Two-orbital bosons with pair exchange on the honeycomb lattice at filling 1/2

Each site of the infinite honeycomb lattice holds any number of bosons a and b, with n = n_a + n_b. A site has 3 neighbours.
H = −Σ_⟨ij⟩ K_ij + Σ u_i, with K_ij = a_i†a_j + b_i†b_j + h.c. and u = (11/4)n(n − 1) − ¼(a†² + b†²)(a² + b²).
Bound e, the lowest energy per site at mean density ⟨n⟩ = 1/2.

Bounds and percentage ranges are rounded outwards (lower ends down, upper ends up), and the tail's coefficients down. Gaps and other percentages come from the printed numbers.

Anderson's bound writes H as a sum of overlapping cluster Hamiltonians h, each at least its lowest level. A chemical potential handles the density: replacing u by v = u + 1.2n shifts e by 0.6. Each h conserves N = Σ n, so small N can be diagonalized (levels at or near the minimum are rounded down, to certified floors). For the tail of large N, h is bounded by a sum of one-site floors, since ±K_ij ≤ n_i + n_j, and (a†² + b†²)(a² + b²) ≤ n² gives u ≥ −(11/4)n + (5/2)n².
A bond has h = −K₁₂ + (1/3)(v₁ + v₂). On |b, b⟩, |a, b⟩, |a, a⟩, |b², 0⟩, |ab, 0⟩, |a², 0⟩ (symmetrized) it is [0.8, 0, 0, −2, 0, 0; 0, 0.8, 0, 0, −2, 0; 0, 0, 0.8, 0, 0, −2; −2, 0, 0, 37/15, 0, −1/6; 0, −2, 0, 0, 79/30, 0; 0, 0, −2, −1/6, 0, 37/15]. For N = 0…2 the lowest levels are 0, −0.6001, −0.586. For whole n the floor is (5/6)n² − (91/60)n ≥ n − 1.7 on each end, so h ≥ N − 3.4, which is at least −0.4 from N = 3 on. So e ≥ −0.6 + 3/2 × (−0.6001) ≥ −1.501.

For the star of bonds around a site, let h be 0.59u + n at the centre, plus the mean of 0.41u + 1.17n − 1.5K over its 3 neighbours. For N = 0…5 the lowest levels are 0, −0.2232, −0.2233, −0.028, 0.349, 0.955. For whole n the floor is 1.475n² − 2.1225n ≥ 0.6n − 1.2475 on the centre and (41/120)n² − 0.48584n ≥ 0.6n − 0.80502 on each of 3 tips, so h ≥ 0.6N − 3.66256, which is at least −0.0626 from N = 6 on. The stars add up to H with u replaced by u + 2.17n, so e ≥ −1.085 − 0.2233 ≥ −1.309.

Trial states bound e from above. The best Gutzwiller product of one-site states that was found has probabilities P(0), P(1), … ≈ 0.544, 0.414, 0.041, 0.001, <0.001, … with a condensate amplitude of 0.67. From its unrounded amplitudes, on-site energy 0.222 and hopping −1.351 give e ≤ −1.129. Products of clusters of 2 sites, holding 1/3 of the bonds, give −1.141. Those of 3 sites, holding 4/9 of the bonds, give −1.146.

In the table, a cluster's bonds first have equal weights within a class, each with its share of its ends. Then each u, n and bond gets its own weight. The chemical potential is optimized for every entry. Sectors up to the listed N are certified one by one, on symmetric states, which hold the lowest level by Perron–Frobenius. A double star is a bond and every bond that touches it. Gaps from the reweighted bounds to −1.146 are relative to T = 1.35, the size of the hopping energy in the cluster product.
clusters | sites | N ≤ | states in the largest sector | e ≥ (equal) | e ≥ (reweighted) | gap | seconds
bonds | 2 | 18 | 670 | −1.501 | −1.501 | 26% | 0.3
pairs of adjacent bonds | 3 | 5 | 136 | −1.327 | −1.326 | 13% | 0.1
stars | 4 | 6 | 386 | −1.310 | −1.309 | 12% | 0.3
double stars | 6 | 11 | 105944 | −1.262 | −1.253 | 7.9% | 38
hexagons | 6 | 9 | 14450 | −1.269 | −1.269 | 9.1% | 1

Once averaged over the lattice's symmetries, a state has the same ⟨n⟩, ⟨u⟩ and ⟨K⟩ throughout each class, and reweighting exploits that. The optimum of the equally weighted double stars has these uncertified averages:
part | averages | its best share of the class's u or K
α: 2 sites of degree 3 | ⟨n⟩ = 0.50, ⟨u⟩ = 0.156 | 0.73
β: 4 sites of degree 1 | ⟨n⟩ = 0.50, ⟨u⟩ = 0.123 | 0.27
1 bond α–α | ⟨K⟩ = 0.88 | 0.36
4 bonds α–β | ⟨K⟩ = 0.95 | 0.64
After reweighting, ⟨u⟩ = 0.150 on sites and ⟨K⟩ = 0.93 on bonds. Leaving the weights of n, of u or of the bonds unoptimized gives −1.254, −1.257 or −1.261. With all weights free, also making equivalent sites agree on every P(n) up to n = 4 adds nothing visible. At the reweighted optimum (−1.253) the 6-site cluster has N = 3, and P(n) ≈ 0.531, 0.438, 0.031, <0.001, … on a site of degree 3, against 0.540, 0.420, 0.039, 0.001, <0.001, … in the cluster product. Thus −1.253 ≤ e ≤ −1.146, and the Gutzwiller bound is too high by 1.2% to 9.2% of T.

With the hopping scaled by s, using reweighted hexagons:
s | e ≥ | Gutzwiller e ≤
1/4 | −0.276 | −0.217
1/2 | −0.589 | −0.489
3/4 | −0.923 | −0.798
5/4 | −1.622 | −1.472
3/2 | −1.981 | −1.823
2 | −2.707 | −2.538
As e is concave in s, the true hopping energy at s = 1 is at least (−2.707 + 1.146)/1 = −1.561 and at most (−1.146 + 0.276)/0.75 = −1.16.